The transverse-field Ising model on an 11-site fragment of the face-centred cubic lattice, at Γ = 2

With Pauli matrices on 11 sites, H = C − Γ Σ Xᵢ and C = Σ J ZᵢZⱼ over 18 bonds:
J = 2 on 3–5, 3–6, 5–6, 6–7, 6–9, 7–9
J = 1 on 1–2, 3–4, 4–6, 4–7, 5–8, 6–8, 8–9, 10–11
J = −1 on 1–3, 2–5, 7–10, 9–11
Bound the lowest energy E₀.

Bounds are rounded outwards (lower ones down, upper ones up), and the values g(b) are rounded down before they are summed. Errors come from the printed bounds.

C is least, −14, in 4 configurations, such as {1,3,7,8,10} down, which frustrates 4–6, 5–6, 6–9. So −14 − 11×2 = −36 ≤ E₀ ≤ −22, the energy with every X = 1. Give each site half of its bonds' energy, of size at most ½Σ|J|. Xᵢ anticommutes with that, so E₀ ≥ −4×√(2² + 1²) − 2×√(2² + 1.5²) − 4×√(2² + 3²) − √(2² + 5²) ≥ −33.752. That ignores frustration. Sharing out only 0.55C, and bounding the rest by C's minimum, E₀ ≥ −0.45×14 − 4×√(2² + 0.55²) − 2×√(2² + 0.825²) − 4×√(2² + 1.65²) − √(2² + 2.75²) ≥ −32.696.

No off-diagonal element is positive, so E₀ ≥ min Hψ/ψ over configurations, for any ψ > 0 (Barta). Take ψ = r^(C/2) with r = 0.839. If flipping site i raises C by 2bᵢ, then Hψ/ψ = Σ g(bᵢ) with g(b) = −b/2 − 2×0.839ᵇ, which is at least −5.346 at b = 10, −4.492 at 8, −3.698 at 6, −2.992 at 4, −2.682 at 3, −2.408 at 2, −2.178 at 1, −2 at 0, −1.884 at −1, −1.842 at −2, −1.887 at −3, −2.037 at −4, −2.735 at −6, −4.146 at −8, −6.573 at −10. The worst configuration at 9 of the 19 values of C:
C | configurations | down spins of the worst | Hψ/ψ
−14 | 4 | {1,3,7,8,10} | 2g(6) + g(3) + 6g(2) + g(1) + g(0) ≥ −28.704
−12 | 8 | {1,3,6,7,10} | 2g(4) + g(3) + 7g(2) + g(−1) ≥ −27.406
−10 | 56 | {1,3,6,7,8} | 2g(6) + g(3) + 3g(2) + g(1) + 3g(0) + g(−2) ≥ −27.322
−2 | 248 | {1,3,8,10} | g(6) + g(3) + 4g(2) + g(0) + g(−1) + g(−2) + g(−4) + g(−6) ≥ −26.51
4 | 128 | {1,3,10} | g(6) + 3g(2) + 2g(0) + g(−1) + g(−3) + g(−4) + 2g(−6) ≥ −26.2
10 | 68 | {1,8,10} | g(3) + 2g(2) + 2g(0) + 2g(−2) + g(−3) + 2g(−6) + g(−8) ≥ −26.685
16 | 18 | {1,10} | 2g(2) + 2g(0) + 2g(−3) + 2g(−4) + 2g(−6) + g(−10) ≥ −28.707
20 | 12 | {1,3…9} | g(2) + g(0) + 2g(−2) + 2g(−3) + g(−4) + 3g(−6) + g(−10) ≥ −28.681
24 | 2 | {3…9} | 4g(−2) + 2g(−3) + 4g(−6) + g(−10) ≥ −28.655
The other 10 values of C give at least −26.935, so Barta's bound is E₀ ≥ −28.707.

The eigenvector certifies −25.32161 ≤ E₀ ≤ −25.32160. It has mean X ≈ 0.87, and weight ≈ 0.058 on the 4 minima of C. Optimized Barta and Rayleigh bounds, with sizes counted after symmetry, and errors from that upper end relative to the 3.3216 that it gains below −22:
  log ψ ∝ C (1 parameter): −28.702 (102%) and −25.163 (4.8%)
  a weight per bond (6 parameters): −27.404 (63%) and −25.216 (3.2%)
  + ZᵢZⱼ at distance 2 (13 parameters, 0.2 s): −25.838 (16%) and −25.3119 (0.29%)
  + all ZᵢZⱼ (18 parameters, 0.1 s): −25.685 (11%) and −25.3175 (0.12%)
  + any function of each bᵢ (29 parameters, 0.4 s): −25.477 (4.7%) and −25.3204 (0.036%)
Minimizing ⟨H⟩ subject only to ⟨O†O⟩ ≥ 0 needs no enumeration. It gives −25.736 (12%; 58 moments) with O spanned by 1 and single Paulis, −25.736 (12%; 129 moments) with bond ZZ too and −25.341 (0.58%; 826 moments, 1 s) with all bond strings.

The two simple lower bounds at other fields, each retuned, with wC shared out among the sites and the rest bounded by C's minimum:
Γ | w | anticommutation ≥ | r | Barta ≥ | E₀ ≤
0.25 | 0.05 | −16.37 | 0.65 | −15.16 | −14.39
1 | 0.3 | −23.36 | 0.771 | −20.22 | −17.25
3 | 0.85 | −42.05 | 0.8766 | −38.21 | −35.36
10 | 1 | −113.37 | 0.9542 | −111.96 | −110.82